Free energy of the spin-½ XY antiferromagnet on the kagome lattice at T = 4

The infinite kagome lattice has sites A, B and C in each cell (x,y). The bonds are A–B, A–B(−1,0), A–C, A–C(0,−1), B–C, B–C(1,−1) and their translates, where a bare letter means cell 0. Each site has Pauli matrices X, Y, Z, and H is the sum of XᵢXⱼ + YᵢYⱼ over bonds. Bound f = −T ln tr e^(−H/T) per site.

Bounds are rounded outwards (lower ones down, upper ones up). Gaps and their scale Δ come from the printed numbers, and Δ is rounded up.

Cover the lattice with copies of a tile of N sites. The product of their Gibbs states gives Nf ≤ −T ln tr e^(−H_tile/T) + ⟨cut bonds⟩ (Gibbs–Bogoliubov). For a lower bound, put bonds related by H's symmetries in one class, and divide each coupling in the tile by the share of its class that the tiles keep. H is then the mean of that tiling's symmetric images, and as f is concave in H, Nf is at least the scaled tile's free energy.

The tile 1 = A, 2 = B, 3 = C has these levels, with Sᶻ = ΣZᵢ/2.
Sᶻ = ±1/2: on ↑↑↓, ↑↓↑, ↓↑↑, [0, 2, 2; 2, 0, 2; 2, 2, 0] gives −2 (×2), 4
Sᶻ = ±3/2: 0
The trace is 4e^(1/2) + 2 + 2e^(−1) ≈ 9.331, and the cut bonds average zero, so f ≤ −2.9777. Scaling 1–2, 1–3, 2–3 by 2 makes the trace 4e^(1) + 2 + 2e^(−2) ≈ 13.144, so f ≥ −3.4347.

These are the bounds from the most compact tiles found, with times that leave out that search.
N | bonds kept | f ≥ | f ≤ | time
3 | 3 of 6 | −3.4347 | −2.9777 | 0.01 s
6 | 7 of 12 | −3.3936 | −3.0165 | 0.02 s
9 | 12 of 18 | −3.3129 | −3.0426 | 0.07 s
12 | 18 of 24 | −3.2688 | −3.0750 | 2 s

Now order the sites by y, then x, then letter. Give each a shield, a few earlier sites, and let h be its bonds to earlier sites. By strong subadditivity, f is at least the mean over sites of ⟨h⟩ − T[S(site and shield) − S(shield)]. Each term alone is at least −T ln λmax(R), where R is e^(−h/T) traced over the site.
A has the earlier neighbours B(−1,0), C(0,−1), and R has eigenvalues 2.000, 2.261 (×2), 2.521. Its shield then grows by C(1,−1), C(−1,0), C(2,−1).
B has the earlier neighbours A, C(1,−1), and R has eigenvalues 2.000, 2.261 (×2), 2.521. Its shield then grows by C(2,−1), C(−1,0), C(3,−1).
C has the earlier neighbours B, A, and R has eigenvalues 2.000, 2.261 (×2), 2.521. Its shield then grows by C(−1,0), C(2,−1), C(−2,0).
So −(4/3) ln(2.521 × 2.521 × 2.521) gives f ≥ −3.70. The Markov entropy decomposition instead minimizes that mean over density matrices that agree wherever their images under H's symmetries overlap, with shields grown to k sites. Its gap to the best tiling's f ≤ −3.0750 is given relative to Δ = 0.410, the most that the best lower bound lets f lie below −T ln 2.
k | unknown averages | f ≥ | gap/Δ | time
2 | 4 | −3.2109 | 33% | 0.2 s
3 | 32 | −3.1826 | 26% | 0.2 s
4 | 137 | −3.1817 | 26% | 0.6 s
5 | 652 | −3.1816 | 26% | 4 s

These are some uncertified averages in the density matrices that attain those bounds, with a dash where none of them holds the sites.
average | k = 2 | k = 3 | k = 5
⟨XX⟩ on A, B | −0.191 | −0.183 | −0.182
⟨XX⟩ on A, C(1,−1) | 0.562 | 0.036 | 0.031
⟨XX⟩ on B(−1,0), C(1,−1) | – | −0.018 | −0.005
⟨XX⟩ on C(0,−1), C(1,−1) | – | −0.009 | −0.011
⟨XX⟩ on A, C(2,−1) | – | 0.086 | 0.001

For comparison, the high-temperature series −T ln 2 − 2T⁻¹ + (4/3)T⁻² + (7/3)T⁻³ is no bound. It is set beside the bounds on f here.
T | k = 4 ≥ | tiles ≤ | series
16 | −11.211 | −11.179 | −11.210
8 | −5.773 | −5.715 | −5.770
4 | −3.182 | −3.075 | −3.153
2 | −2.045 | −1.863 | −1.761
1 | −1.600 | −1.338 | 0.974